A moment hierarchy for spins 1 on a polyhedron of 20 triangles and 5 quadrilaterals

All 17 sites have spin s = 1. H = Σ J Sᵢ·Sⱼ over 40 bonds:
J = 1 on the path 1–2–…–17, 1–3, 1–7, 1–8, 2–4, 2–9, 2–10, 3–5, 3–6, 4–10, 4–11, 5–11, 5–16, 6–17, 7–14, 7–17, 8–13, 8–14, 9–13, 10–12, 11–16, 12–15, 13–15, 14–17, 15–17
It has 1.3×10⁸ states and 20 site symmetries. Enclose its ground-state energy E₀.

Bounds are rounded outwards (lower ones down, upper ones up). Gaps and percentages come from the printed bounds.

Luttinger–Tisza. As a matrix, J + diag(μ) ⪰ 0 for μ = 3.15 on {1,6,9,12,16}, 1.87 on {2,3,5,7,8,10,11,13,15,17} and 3.8 on {4,14}. Then H + ½Σ μSᵢ² is a sum of squares, and E₀ ≥ −½Σ μ s(s+1) = −½(5×3.15×2 + 10×1.87×2 + 2×3.8×2) ≥ −42.050. With s² instead, unentangled states have ⟨H⟩ ≥ −21.025.

Or split H into solvable pieces and their symmetry images, and add up the minima. S(A) sums the spins on the sites A:
  S₄·S(2,3,5,10,11) ≥ −1×(5 + 1) = −6; likewise S₁₄·S(7,8,13,15,17)
  0.5 S(1,2,3)² ≥ 0 [10 images]
Subtract the squares' s(s+1) terms, 15×2 = 30. So E₀ ≥ −2×6 − 30 = −42. Luttinger–Tisza's optimum would make S₄·S(2,3,5,10,11) ≈ −7.6, below its minimum.

Singlets on 1–8, 2–10, 4–11, 5–16, 6–17, 7–14, 9–13, 12–15 give E₀ ≤ −8×2 = −16.

Matrix-product states of spin 1 keeping 10, 30, 100 and 300 multiplets (14 s) certify E₀ ≤ −26.517, −27.319, −27.525 and −27.555. From below, minimize ⟨H⟩ over moments that obey ⟨O†O⟩ ≥ 0 for O in a growing span of operators, and two commutator conditions that any ground state meets. Quadratics are Sᵢ·Sⱼ, Sᵢ×Sⱼ and the symmetric traceless tensors SᵢᵃSⱼᵇ (also with i = j). Gaps are relative to the best trial energy, −27.555:
  the identity and the 17 spins, which is Luttinger–Tisza with the best μ (14 moments, <0.1 s): E₀ ≥ −41.927, gap 52%
  + quadratics on the 40 bonds (184 moments, 0.1 s): E₀ ≥ −29.908, gap 8.5%
  + quadratics on 100 pairs within distance 2 (530 moments, 0.6 s): E₀ ≥ −29.456, gap 6.9%
  + quadratics on all 136 pairs (564 moments, 0.8 s): E₀ ≥ −29.321, gap 6.4%
  + ⟨[H, Sᵢ·Sⱼ×Sₖ]⟩ = 0 (564 moments, 0.8 s): E₀ ≥ −29.271, gap 6.2%
  + ⟨[O†, [H, O]]⟩ ≥ 0 (564 moments, 4 s): E₀ ≥ −29.057, gap 5.5%
  + Sᵢ(Sⱼ·Sₖ) and Sᵢ·Sⱼ×Sₖ on connected sites (4568 moments, 38 s): E₀ ≥ −28.382, gap 3.0%
So −1.6696 ≤ E₀/17 ≤ −1.6208. Entanglement gains at least −21.025 + 27.555 = 6.53, and the enclosure's width, 0.827, is 13% of that.

The quadratics gain 12.606 in reaching −29.321. That bound falls to −30.541 (10% of the gain lost) without Sᵢ·Sⱼ, falls to −35.484 (49% of the gain lost) without Sᵢ×Sⱼ and falls to −29.338 (under 1% of the gain lost) without the tensors.

Uncertified mean ⟨Sᵢ·Sⱼ⟩ in the last relaxation (trial state in brackets), for 96 of the 136 pairs:
  distance 1: −0.923 (−1.007) on 20 pairs like 1–2, −0.182 (0.176) on 10 pairs like 2–3, −0.810 (−0.918) on 10 pairs like 2–4
  distance 2: 0.788 (0.810) on 10 pairs like 1–4, −0.300 (−0.481) on 20 pairs like 1–5, 0.680 (0.751) on 5 pairs like 1–6, 0.500 (0.567) on 10 pairs like 2–5
  distance 3: −0.598 (−0.619) on 10 pairs like 1–11
  distance 4: 0.770 (0.781) on 4–14
The pieces' gap of 52% arises as the trial state's unrounded correlations give S₄·S(2,3,5,10,11) ≈ −4.6 against −6 and 0.5 S(1,2,3)² ≈ 1.2 against 0.

With ⟨H⟩ at most the trial energy, quadratics and commutators certify that in any ground state ⟨Sᵢ·Sⱼ⟩, averaged over the 10 pairs like 2–3, is in [−0.705, 0.643], which leaves its sign open. Likewise S(S+1) ≤ 9.1, so the total spin is at most 2.